19 particles with the Gaussian core exp(−4r²) in a periodic 3D cell

19 identical classical particles lie in a periodic cell of volume 19, which is a 1 : 1 : √2 box. They and their images interact by v(r) = exp(−4r²). Enclose e₀, the least value of the energy per particle e.

Bounds, including those on the frustration, are rounded outwards (lower ones down, upper ones up). Gaps come from the printed bounds.

The edges are 2.377, 2.377, 3.362, and the wave exp(2πik·x) with indices (n₁ n₂ n₃) has k² = q/11.303, where q = 2n₁² + 2n₂² + n₃². Take Ewald's split v = s + w with s = v and w = 0, as this Gaussian is narrow, and let a hat denote the Fourier transform. Then e = b + ½ Σ s(r) + ½ Σ m ŵ(k). The first sum is over a particle's partners and images, averaged over particles, and the second over k ≠ 0, with m = |Σ exp(2πik·x)|²/361. The constant is b = [ŵ(0) − w(0)]/2 = 0. Both sums are nonnegative, so e₀ ≥ 0.

A Bravais lattice fits if its reciprocal basis has integer indices with determinant ±19. The best found are:
basis | q | first three r (partners) | ½ Σ s | e, at most
(2 1 −1) (1 −1 −3) (2 −1 2) | 11, 13, 14 | 0.961 (2), 1.039 (2), 1.187 (2) | 0.04916 | 0.04916
(1 0 3) (2 −1 −1) (1 2 −2) | 11, 11, 14 | 0.969 (2), 1.039 (2), 1.084 (2) | 0.05184 | 0.0519
(2 −1 1) (1 2 −1) (1 −1 −3) | 11, 11, 13 | 0.969 (2), 1.024 (2), 1.054 (2) | 0.0541 | 0.0541
(2 −1 0) (1 2 1) (0 2 −3) | 10, 11, 17 | 0.928 (2), 1.098 (2), 1.126 (2) | 0.0557 | 0.0557
The best of 304 numerical descents is lower by 0.00616. A particle's nearest partners average 4.84 at 1.05–1.08, 4.42 at 1.13–1.14, 1.26 at 1.17–1.18, 0.84 at 1.20 and 0.42 at 1.33, and its verified energy gives e₀ ≤ 0.04300.

Following Delsarte and Yudin, move a function g(x) = Σ g_k cos(2πk·x)/19 from the first sum to the second. Both stay nonnegative if g lies below s summed over images and g_k ≥ −ŵ(k), and the bound rises by [g₀ − g(0)]/2. Linear programs find g, and Taylor bounds on boxes prove the inequality. Gaps are relative to the 0.0430 between b and the upper bound. The relaxed (dual) optimum can give an unused wave an impossible m ≤ −0.002, and the first with k² < 5.5 is named.
q up to | waves | lower bound | gap | violated | seconds
4 | 20 | 0.0079 | 82% | m(1 1 1) = −0.46 | 0.3
8 | 48 | 0.0322 | 25% | m(0 0 3) = −0.34 | 0.3
13 | 106 | 0.03743 | 13% | m(2 1 3) = −0.13 | 0.6
27 | 318 | 0.03918 | 8.9% | m(1 1 5) = −0.059 | 1.0
41 | 568 | 0.03977 | 7.5% | m(3 3 3) = −0.076 | 2.4
54 | 854 | 0.03982 | 7.4% | m(4 0 5) = −0.052 | 3.1
So 0.03982 ≤ e₀ ≤ 0.04300.

Some waves of the best certificate, with m averaged over those related by symmetry (uncertified; 0 means zero within the solvers' tolerance):
indices | number | q | k | g_k | m, relaxed | m, trial
(0 0 1) | 2 | 1 | 0.297 | 0.192 | 0 | 0.0014
(1 0 0) | 4 | 2 | 0.421 | 0.138 | 0 | 0.00037
(1 0 1) | 8 | 3 | 0.515 | 0.0990 | 0 | 0.00078
(1 0 2) | 8 | 6 | 0.729 | 0.0327 | 0 | 0.00080
(1 1 2) | 8 | 8 | 0.841 | 0.0121 | 0 | 0.0019
(2 0 0) | 4 | 8 | 0.841 | 0.00991 | 0 | 0.0097
(0 0 3) | 2 | 9 | 0.892 | 0.00890 | 0 | 0.0093
(2 0 1) | 8 | 9 | 0.892 | 0.00503 | 0 | 0.0084
(2 1 0) | 8 | 10 | 0.941 | 0.00066 | 0 | 0.012
(1 0 3) | 8 | 11 | 0.987 | 0.0023 | 0 | 0.00051
(2 1 1) | 16 | 11 | 0.987 | 0 | 0.035 | 0.015
(2 0 2) | 8 | 12 | 1.030 | 0 | 0.067 | 0.011
(1 1 3) | 8 | 13 | 1.072 | 0 | 0.034 | 0.0083
(2 1 2) | 16 | 14 | 1.113 | 0 | 0.41 | 0.48
(0 0 4) | 2 | 16 | 1.190 | 0 | 0.80 | 0.97
(2 2 0) | 4 | 16 | 1.190 | 0 | 0.11 | 0.00072
(2 0 3) | 8 | 17 | 1.226 | 0 | 0.078 | 0.020
(2 2 1) | 8 | 17 | 1.226 | 0 | 0.048 | 0.0042
(1 0 4) | 8 | 18 | 1.262 | 0 | 0.042 | 4×10⁻⁵
(3 0 0) | 4 | 18 | 1.262 | 0 | 0.086 | 5×10⁻⁵
Over all waves, and from unrounded values, the trial's ½ Σ (ŵ + g_k) m is 76% of the gap, with 10% from (1 0 1), and its pairs' s − g is the rest.

The infinite fcc crystal has e = 0.038984. This cell provably frustrates it, by between 0.00083 and 0.0041 per particle.